Quenched free energy of a disordered three-state Potts chain in fields

Each site of an infinite chain has one of three colours. A step adds a site, with weight u, v or w for its colour, times x if it repeats the last one. Steps are independently of type A with w = 2 or B with w = 1, equally likely, and x = 3, u = 1 and v = 1 throughout. Bound γ = lim ⟨ln Z⟩/N = −βf per step.

Bounds are rounded outwards (lower ones down, upper ones up), and the gaps between them come from the printed numbers.

The state is the last colour. From the old state (row) to the new (column), the transfer matrices are A = [3 1 2; 1 3 2; 1 1 6] and B = [3 1 1; 1 3 1; 1 1 3].

By Jensen, averaging Z itself bounds γ from above: (1/2)A + (1/2)B = [6 2 3; 2 6 3; 2 2 9]/2 has the characteristic polynomial 2λ³ − 21λ² + 64λ − 60 and top eigenvalue 6, so γ ≤ 1.7918. Multiplying each type's matrix by some c > 0 only adds ⟨ln c⟩ to γ, but can improve this annealed bound (Morita). Annealing shifts the types' frequencies to 0.595 and 0.405, and c = (2, 3) counters that. It gives [15 5 7; 5 15 7; 5 5 21]/2, with eigenvalue (41 + √281)/4 ≈ 14.4408, and subtracting (1/2) ln 2 + (1/2) ln 3 leaves γ ≤ 1.7742. Such weights on runs of 2, 3 and 4 steps give 1.773940, 1.7739268 and 1.7739248. From below, ln Z is convex in the entries' logarithms, so each entry may be replaced by its geometric mean: [3 1 1.414; 1 3 1.414; 1 1 4.243] has eigenvalue 5.8075, and γ ≥ 1.7591.

End the product of matrices with the column e = (1, 1, 1), which doesn't change γ. A step M after the k steps W multiplies Z by a weighted mean of the ratios of WMe's components to We's, whatever came earlier. So the mean logarithms of the least and greatest ratio bound γ.
k = 0: Ae = (6, 6, 8): 6 to 8; Be = (5, 5, 5): 5. So (1/2) ln 6 + (1/2) ln 5 ≤ γ ≤ (1/2) ln 8 + (1/2) ln 5, or 1.700 ≤ γ ≤ 1.845.
k = 1: AAe = (40, 40, 60): 20/3 to 15/2; ABe = (30, 30, 40): 5; BAe = (32, 32, 36): 32/5 to 36/5; BBe = (25, 25, 25): 5. So (1/4) ln(20/3) + (1/2) ln 5 + (1/4) ln(32/5) ≤ γ ≤ (1/4) ln(15/2) + (1/2) ln 5 + (1/4) ln(36/5), or 1.743 ≤ γ ≤ 1.802.
k = 2: AAAe = (280, 280, 440): 7 to 22/3; AABe = (200, 200, 300): 5; ABAe = (200, 200, 280): 20/3 to 7; ABBe = (150, 150, 200): 5; BAAe = (220, 220, 260): 55/8 to 65/9; BABe = (160, 160, 180): 5; BBAe = (164, 164, 172): 164/25 to 172/25; BBBe = (125, 125, 125): 5. So 1.761 ≤ γ ≤ 1.786.
k = 3: AAAAe = (2000, 2000, 3200): 50/7 to 80/11; AAABe = (1400, 1400, 2200): 5; AABAe = (1360, 1360, 2080): 34/5 to 104/15; AABBe = (1000, 1000, 1500): 5; ABAAe = (1400, 1400, 2000): 7 to 50/7; ABABe = (1000, 1000, 1400): 5; ABBAe = (1000, 1000, 1360): 20/3 to 34/5; ABBBe = (750, 750, 1000): 5; BAAAe = (1560, 1560, 1880): 78/11 to 94/13; BAABe = (1100, 1100, 1300): 5; BABAe = (1080, 1080, 1240): 27/4 to 62/9; BABBe = (800, 800, 900): 5; BBAAe = (1140, 1140, 1220): 285/41 to 305/43; BBABe = (820, 820, 860): 5; BBBAe = (828, 828, 844): 828/125 to 844/125; BBBBe = (625, 625, 625): 5. So 1.7687 ≤ γ ≤ 1.7786.

Gaps are relative to the plain annealed bound's excess over the last row's midpoint, 0.0179.
k | sequences | γ ≥ | γ ≤ | gap | time
3 | 16 | 1.7687 | 1.7786 | 55% | <0.01 s
4 | 32 | 1.7718 | 1.7758 | 22% | <0.01 s
5 | 64 | 1.7730 | 1.7747 | 9.5% | <0.01 s
6 | 128 | 1.77357 | 1.77424 | 3.7% | <0.01 s
7 | 256 | 1.77378 | 1.77406 | 1.6% | <0.01 s
8 | 512 | 1.77386 | 1.77398 | 0.67% | <0.01 s
10 | 2,048 | 1.773914 | 1.773933 | 0.11% | 0.01 s
12 | 8,192 | 1.7739227 | 1.7739258 | 0.017% | 0.03 s
14 | 32,768 | 1.77392409 | 1.77392460 | 0.0028% | 0.1 s

The periodic chain AB = [12 8 10; 8 12 10; 10 10 20] grows at 1.7653 per step, below γ. Long pure stretches, with eigenvalues 5 + √5 and 5, give 1.7943, above γ.